Zero-point isotope shift between ⁹Be²⁰³Tl and ⁹Be²⁰⁵Tl

The ²Π state of ⁹Be²⁰³Tl, not rotating and with electron spin ignored, is modelled in cm⁻¹ on the whole line by

H = −5.6458798 d²/dx² + V, V = 2910y² + 200y³ − 340y⁴ − 230y⁵, y = 1 − e⁻ˣ < 1.

Here x = 1.7(r − 2.651) for a bond length r in Å, and the reduced mass 8.6290445 u gives the kinetic coefficient K = 5.6458798. V was fitted to CCSD(T)/def2-TZVPP energies from 2.26 to 3.34 Å (rms error 1 cm⁻¹ about its unrounded minimum) and made to keep a single well outside that range; the rounded numbers define H.

For ⁹Be²⁰⁵Tl (reduced mass 8.6326292 u) V is the same and K = 5.6435354. With E(K) the lowest eigenvalue, bound Δ = E(5.6458798) − E(5.6435354), and the rms spread of r in ⁹Be²⁰³Tl. All claims are about this model, not about experiment.

Bounds, including derived ones and any figure marked "at least", are rounded outwards (lower ones down, upper ones up). Percentages of Δ come from the printed bounds, and ⟨V⟩ is the printed upper bound less the kinetic energy.

Sturm's theorem gives V ≥ 2540y², a Morse curve, so at each K used below

E(K) ≥ √(2540K) − K/4.

This is 118.34 for ⁹Be²⁰³Tl and 118.31 for ⁹Be²⁰⁵Tl. The state exp(−px − be⁻ˣ) has kinetic energy Kp/2. For ⁹Be²⁰³Tl, p = 22.05 and b = 22.5 give 62.2458 and ⟨V⟩ ≈ 64.1256, so E ≤ 126.3714, with energy variance 3.260. For ⁹Be²⁰⁵Tl, p = 22.05 and b = 22.5 give 62.2200 and ⟨V⟩ ≈ 64.1256, so E ≤ 126.3456, with energy variance 3.251. From V ≥ 2540y², the next levels are at least 346.5 and 346.4. Temple's inequality subtracts 3.260/220.13 and 3.251/220.05, leaving the lower bounds 126.3565 and 126.3307.

Subtracting gives −9 ≤ Δ ≤ 9 with the Morse bound, which does not even fix the sign. But H is linear in K, so E(K) is concave, and the slope Δ/0.0023444 lies between those of chords reaching a distance h further out on either side, to fictitious masses. Errors in E are then multiplied by 0.0023444/h, while curvature costs more as h grows. With h = 3, the Morse formula gives E(8.6458798) ≥ 146.02 and E(2.6435354) ≥ 81.28, so

(146.02 − 126.3714)/3 ≤ Δ/0.0023444 ≤ (126.3456 − 81.28)/3, or 0.015 ≤ Δ ≤ 0.036.

The table repeats this with three grades of bound on E, each also calculated at the fictitious masses. The last multiplies the trial state by a sextic in y (6 ms per mass), which gives [126.3678741, 126.3678792] and [126.3420068, 126.3420118] for the two real ones.

Δ from | Morse | Temple | Temple, 7 functions
subtraction | [−9, 9] | [0.010, 0.041] | [0.025862, 0.025873]
h = 3 | [0.015, 0.036] | [0.0230, 0.0309] | [0.0230, 0.0309]
h = 0.8 | [−0.001, 0.049] | [0.0249, 0.0270] | [0.0249, 0.0269]
h = 0.2 | [−0.08, 0.12] | [0.02545, 0.02628] | [0.02563, 0.02612]
h = 0.06 | [−0.29, 0.34] | [0.0251, 0.0266] | [0.02579, 0.02595]
h = 0.01 | [−1.9, 2.0] | [0.0223, 0.0294] | [0.025851, 0.025884]

With the Morse bound, chords at h = 3 narrow the width from 69600% of Δ to 81%. With Temple's, chords at h = 0.2 narrow the width from 120% of Δ to 3.2%. With 7 functions, subtraction (0.043% of Δ) beats the best chords (0.13%, at h = 0.01). The table's best ends give 0.025862 ≤ Δ ≤ 0.025873 cm⁻¹. The harmonic rule √2910·(√5.6458798 − √5.6435354) = 0.026615 is too high by at least 0.00074; less the Morse term 0.0023444/4 it is 0.026029, too high by at least 0.00015.

The slope dE/dK is ⟨−d²/dx²⟩. Chords to K = 5.6458798 ± 0.006, with 11 functions, put it between 11.0294 and 11.0356, so Heisenberg's inequality gives Var x ≥ 1/(4·11.0356). In the other direction, the sum rule Σₙ(Eₙ − E₀)|x₀ₙ|² = 5.6458798 gives Var x ≤ 5.6458798/(E₁ − E₀). From V ≥ 2540y², E₂ ≥ 563, and Lehmann's method with 10 functions proves E₁ − E₀ ≥ 244.091. Dividing by the scale 1.7 Å⁻¹, the rms spread of r in ⁹Be²⁰³Tl lies in [8.853, 8.947] pm. A grid solution has 8.900 pm, with 2.1% of the sum rule beyond n = 1 (both uncertified). The harmonic value 8.730 pm is too low by at least 0.12 pm.

Gaps and ratios use the printed bounds unless stated. Intermediate decimals and uncertified values are each rounded from full precision.